Envelope bounds from Coulomb and oscillator tangents

A particle in four dimensions has H = −∇² + V with V = ln r (ħ²/2m = 1). E(n, ℓ) is the level with n radial nodes and angular momentum ℓ. Enclose E(0, 1), E(0, 4) and E(2, 1).

Bounds are rounded outwards (lower ones down, upper ones up). Percentage gaps come from the rounded numbers as printed.

Here V′ = 1/r, and
  (r²V′)′ = 1 ≥ 0
  (V′/r)′ = −2/r³ ≤ 0
So V is convex in −1/r and concave in r². It lies above each tangent A − Z/r, with levels A − Z²/(2n + 2ℓ + 3)², and below each tangent B + ω²r², with levels B + ω(4n + 2ℓ + 4).

E(0, 1). The best Coulomb contact solves r³V′ = 25/2, near r = 3.54. At r = 7/2, Z = r²V′ = 7/2 and A = V + rV′ = 1 + ln(7/2), so E ≥ 1 + ln(7/2) − (7/10)² = 51/100 + ln(7/2) > 1.762. For the oscillator r³V′ = 18 near 4.24. At r = 4, ω² = V′/(2r) = 1/32 and B = V − rV′/2 = ln 4 − 1/2, so E ≤ ln 4 − 1/2 + 6√(1/32) < 1.947.

E(0, 4). The best Coulomb contact solves r³V′ = 121/2, near r = 7.78. At r = 8, Z = r²V′ = 8 and A = V + rV′ = 1 + ln 8, so E ≥ 1 + ln 8 − (8/11)² = 57/121 + ln 8 > 2.550. For the oscillator r³V′ = 72 near 8.49. At r = 9, ω² = V′/(2r) = 1/162 and B = V − rV′/2 = ln 9 − 1/2, so E ≤ ln 9 − 1/2 + 12√(1/162) < 2.641.

E(2, 1). The best Coulomb contact solves r³V′ = 81/2, near r = 6.36. At r = 6, Z = r²V′ = 6 and A = V + rV′ = 1 + ln 6, so E ≥ 1 + ln 6 − (2/3)² = 5/9 + ln 6 > 2.347. For the oscillator r³V′ = 98 near 9.90. At r = 10, ω² = V′/(2r) = 1/200 and B = V − rV′/2 = ln 10 − 1/2, so E ≤ ln 10 − 1/2 + 14√(1/200) < 2.793.

The bounds, and their gap as a share of the state's kinetic energy, are
level | lower | upper | numerical (uncertified) | kinetic energy (uncertified) | gap
E(0, 1) | 1.762 | 1.947 | 1.8444 | 0.500 | 37%
E(0, 4) | 2.550 | 2.641 | 2.5887 | 0.500 | 18%
E(2, 1) | 2.347 | 2.793 | 2.5801 | 0.500 | 89%